Enclosing the natural occupation numbers of methyl vinyl ether

Methyl vinyl ether, C₃H₆O, has the SMILES C=COC, whose order numbers its heavy atoms. The conformer taken has these (x, y, z) in Å and their images under x → −x: C1 (0, −0.25, −1.45), C2 (0, 0.85, −0.69), O3 (0, 0.95, 0.66), C4 (0, −0.27, 1.39), H on C1 (0, −1.26, −1.04), H on C1 (0, −0.15, −2.52), H on C2 (0, 1.85, −1.13), H on C4 (0, 0.01, 2.45), H on C4 (0.89, −0.86, 1.16). Ĥ is the Coulomb Hamiltonian of 24 electrons (8 more are frozen) in 14 orbitals: 5a′² 6a′² 7a′² 8a′² 9a′² 10a′² 1a″² 11a′² 12a′² 2a″² 13a′² 3a″² of Hartree–Fock (RHF) in cc-pVDZ, and the lowest 2 of the 10 virtual combinations closest to the STO-3G space. Its rounded integrals define a finite-basis problem, not the continuum one. Energies are in mEh, with totals counted from E(RHF) = −191.931 Eh. The Fock levels are 5a′ −1408 (67% on O3), 6a′ −1027, 7a′ −950 (33% on C4), 8a′ −773 (33% on H), 9a′ −692 (27% on O3), 10a′ −650 (29% on C1), 1a″ −648 (38% on O3), 11a′ −570 (39% on H), 12a′ −528 (46% on H), 2a″ −499 (35% on O3), 13a′ −498 (44% on O3), 3a″ −341 (54% on C1), 4a″ 306 (52% on C2) and 14a′ 501 (35% on C4). Percentages are uncertified weights of orbitals on atoms (all H together) and, below, of vectors in excitations i → a of the RHF determinant (only the largest are listed).

ψ is the lowest of 1665 ¹A′ states (in Cs), and n₁ ≥ … ≥ n₁₄ are the eigenvalues of its spin-summed one-electron density matrix. Given sharp floors L under its energy and β under the next level, bound them from the energies E and occupations of trial states φ: Ritz vectors in the Hartree–Fock determinant's Krylov spaces. Bounds are rounded outwards. Widths are taken from the printed bounds; other table entries, intermediate steps and diagnostics use unrounded values.

As an exception, sums of occupations come from their rounded bounds. The margin (±) from Weyl's inequality is rounded up.

The second ¹A′ level (86% 3a″ → 4a″), rounded down, is β = 397. A verified Cholesky factorization of Ĥ − β plus a rank-one term proves that only ψ lies below it (this step needs the whole matrix, and is not timed below). A converged Temple bound gives L ≈ −39.2164. By Eckart, the angle between φ and ψ has sin²θ ≤ (E − L)/(β − L). Half of any orbital's occupation is a probability, sin²α, and no measurement separates two states by more than their angle, so α moves by at most θ. By min–max this holds for each n_k.

Krylov 4 lies 0.63948 above L, so θ ≤ arcsin √(0.63948/436.216) ≈ 0.03830. Its n₁₃ = 0.0553 has α = 0.1670, so ψ's lies between 2 sin²(0.1670 − θ) and 2 sin²(0.1670 + θ), in [0.032, 0.084]. Its n₁₂ = 1.9503 has α = 1.4125, so ψ's lies between 2 sin²(1.4125 − θ) and 2 sin²(1.4125 + θ), in [1.923, 1.972]. Weyl's inequality with the trace distance gives only n₁₃ = 0.0553 ± 0.0766, which does not even prove it positive. The last column divides by the uncertified true n₁₃ = 0.0621.
φ | dimension | ms to find φ | E − L | θ ≤ | true θ (uncertified) | n₁₂ of φ | of ψ | n₁₃ of φ | of ψ | width/n₁₃
RHF | 1 | <0.1 | 39.2 | 0.305 | 0.19 | 2 | [1.820, 2] | 0 | [0, 0.180] | 2.9
Krylov 2 | 2 | 3 | 9.82 | 0.151 | 0.10 | 1.9885 | [1.899, 2] | 0.0166 | [0, 0.115] | 1.9
Krylov 4 | 4 | 7 | 0.639 | 0.0383 | 0.024 | 1.9503 | [1.923, 1.972] | 0.0553 | [0.032, 0.084] | 0.84
Krylov 6 | 6 | 10 | 0.0483 | 0.0106 | 0.0081 | 1.9428 | [1.935, 1.950] | 0.0617 | [0.054, 0.070] | 0.26
Krylov 8 | 8 | 13 | 0.00824 | 0.00435 | 0.0035 | 1.9423 | [1.9393, 1.9452] | 0.0622 | [0.0591, 0.0653] | 0.10
Krylov 12 | 12 | 20 | 9.20×10⁻⁵ | 0.000460 | 0.00034 | 1.9424 | [1.94208, 1.94270] | 0.0621 | [0.06176, 0.06241] | 0.010

With Krylov 12's θ ≤ 0.000460, the largest occupations are:
occupation | φ's natural orbital | in φ | α | in ψ
n₁ | 36% 11a′ | 1.99995 | 1.56585 | [1.999941, 1.999960]
n₂ | 60% 1a″ | 1.99993 | 1.56492 | [1.999919, 1.999942]
n₃ | 51% 5a′ | 1.99992 | 1.56435 | [1.999904, 1.999929]
n₄ | 31% 9a′ | 1.99988 | 1.56312 | [1.999867, 1.999896]
n₅ | 52% 7a′ | 1.99984 | 1.56176 | [1.999819, 1.999853]
n₆ | 36% 12a′ | 1.99980 | 1.56088 | [1.999784, 1.999822]
n₇ | 58% 6a′ | 1.99961 | 1.55684 | [1.999584, 1.999636]
n₈ | 43% 8a′ | 1.99903 | 1.54877 | [1.998989, 1.999071]
n₉ | 23% 8a′ | 1.99717 | 1.53318 | [1.99710, 1.99724]
n₁₀ | 52% 2a″ | 1.99630 | 1.52776 | [1.99621, 1.99638]
n₁₁ | 32% 13a′ | 1.99143 | 1.50528 | [1.99130, 1.99155]

The weak occupations, from n₁₃ on and including those not shown, add up to [0.07428, 0.07523], while 24 less the others gives [0.0740, 0.0756]. Between 0.02 and 1.98, a common rule for choosing active orbitals, lie n₁₂ to n₁₃, and provably no others. Lowering L by 0.1 would widen n₁₃ to [0.052, 0.074], by 1 to [0.033, 0.100] and by 10 to [0.001, 0.207].

Varying O3–C4 (moving its two sides rigidly), with new orbitals, Krylov 12 gives:
O3–C4 | E − L | β − L | θ ≤ | n₁₂ of φ | of ψ | n₁₃ of φ | of ψ
1.20 Å | 0.000190 | 434 | 0.000662 | 1.9411 (3a″) | [1.94060, 1.94150] | 0.0630 (4a″) | [0.06254, 0.06347]
1.42 Å | 9.20×10⁻⁵ | 436 | 0.000460 | 1.9424 (3a″) | [1.94208, 1.94270] | 0.0621 (4a″) | [0.06176, 0.06241]
1.70 Å | 8.00×10⁻⁵ | 405 | 0.000445 | 1.9428 (3a″) | [1.94250, 1.94310] | 0.0616 (4a″) | [0.06129, 0.06191]
1.90 Å | 0.000560 | 320 | 0.00133 | 1.9183 (13a′) | [1.9172, 1.9194] | 0.0847 (14a′) | [0.0836, 0.0859]
2.30 Å | 0.00838 | 221 | 0.00616 | 1.8196 (13a′) | [1.812, 1.827] | 0.1840 (14a′) | [0.176, 0.192]